Anisotropic Rabi model with a Kerr term: fifth level of a sector

A doublet (σz = ±1, σ₊ = σ₋† = |↑⟩⟨↓|) couples to an untruncated oscillator a. In units of a's quantum,
H = a†a + 1.5σz + 0.05a†²a² + (aσ₊ + a†σ₋) + 0.4(a†σ₊ + aσ₋).
Enclose the fifth-lowest eigenvalue E among the states that H connects to |0,↓⟩ (no quanta).

Bounds are rounded outwards (lower ones down, upper ones up). Gaps come from the printed numbers.

aσ₊ annihilates |0,↓⟩, and a†σ₊ and a†σ₋ alternately generate |0,↓⟩, |1,↑⟩, |2,↓⟩, |3,↑⟩, |4,↓⟩, …. In this chain d(n) = ⟨n|H|n⟩ and β(n) = ⟨n−1|H|n⟩², counting sites from 0.
|2j,↓⟩: d(2j) = 2j − 1.5 + 0.05(2j)(2j−1) = 0.2j² + 1.9j − 1.5, β(2j) = 2j.
|2j+1,↑⟩: d(2j+1) = (2j+1) + 1.5 + 0.05(2j+1)(2j) = 0.2j² + 2.1j + 2.5, β(2j+1) = 0.16(2j+1).
Thus d = −1.5, 2.5, 0.6, 4.8, 3.1, 7.5, 6, 10.6, … and β = 0, 0.16, 2, 0.48, 4, 0.8, 6, 1.12, ….

For any weight q > 0, a link can lower the energy by at most qψ(n)² + (β/q)ψ(n−1)², by a completed square. So H ≥ diag R, with R(n) = d(n) − q(n) − β(n+1)/q(n+1) and q(0) = 0. For the tail, q(2j) = 0.5(2j) and q(2j+1) = 0.5(2j+1) give
R(2j) = 0.2j² + 1.9j − 1.5 − 0.5(2j) − 0.32 = 0.2j² + 0.9j − 1.82,
R(2j+1) = 0.2j² + 2.1j + 2.5 − 0.5(2j+1) − 2 = 0.2j² + 1.1j.
Beyond site 10, R(n) ≥ R(11) = 10.5 ≥ x = 4.088, so there the pivots of H − x, eliminated inwards by p(n) = d(n) − x − β(n+1)/p(n+1), are at least q(n). From q(11) = 5.5, rounding down:
p(10): 8.912 − 1.76/5.5 → 8.592
p(9): 10.012 − 10/8.592 → 8.848
p(8): 5.212 − 1.44/8.848 → 5.049
p(7): 6.512 − 8/5.049 → 4.927
p(6): 1.912 − 1.12/4.927 → 1.684
p(5): 3.412 − 6/1.684 → −0.151
p(4): −0.988 + 0.8/0.151 → 4.31
p(3): 0.712 − 4/4.31 → −0.217
p(2): −3.488 + 0.48/0.217 → −1.277
p(1): −1.588 + 2/1.277 → −0.022
p(0): −5.588 + 0.16/0.022 → 1.684
With four negative pivots, Sylvester's law of inertia allows at most four levels below x, so E ≥ 4.088.

Cutting the chain after site 10 can only raise each level (Ritz). At x = 4.09, rounding up:
p(10): 8.91 → 8.91
p(9): 10.01 − 10/8.91 → 8.888
p(8): 5.21 − 1.44/8.888 → 5.048
p(7): 6.51 − 8/5.048 → 4.926
p(6): 1.91 − 1.12/4.926 → 1.683
p(5): 3.41 − 6/1.683 → −0.155
p(4): −0.99 + 0.8/0.155 → 4.172
p(3): 0.71 − 4/4.172 → −0.248
p(2): −3.49 + 0.48/0.248 → −1.554
p(1): −1.59 + 2/1.554 → −0.302
p(0): −5.59 + 0.16/0.302 → −5.06
Five are negative, so E < 4.09.

Likewise, with more digits and enough sites to converge, for levels 1 to 6:
level | uncoupled | lower | upper
1 | −1.5 | −1.5519 | −1.5518
2 | 0.6 | −0.2279 | −0.2278
3 | 2.5 | 1.6875 | 1.6876
4 | 3.1 | 3.2673 | 3.2674
5 | 4.8 | 4.0885 | 4.0886
6 | 6 | 6.1631 | 6.1632
Levels 4 and 5 stay at least 0.821 apart.

Levels 4 to 6 have the mean spacing D ≈ 1.45. Each row is a separate certificate, whose pivots keep more digits than the worked ones.
last site kept | lower (pivots) | upper (chain cut there) | gap/D | time
4 | 2.68 (tail) | 6.19 | 2.4 | 3 ms
5 | 2.68 (tail) | 6.05 | 2.3 | 4 ms
7 | 4.075 | 4.124 | 0.034 | 4 ms
8 | 4.0870 | 4.0900 | 0.0021 | 4 ms
10 | 4.0885141 | 4.0885210 | 4.8e-6 | 4 ms
12 | 4.0885181649 | 4.0885181702 | 3.7e-9 | 4 ms
(tail): set by the least R further out.

The uncertified eigenvector's largest weights are 61.7% on |6,↓⟩, 29.2% on |5,↑⟩ and 3.9% on |3,↑⟩, with ⟨a†a⟩ ≈ 5.59 and ⟨σz⟩ ≈ −0.276.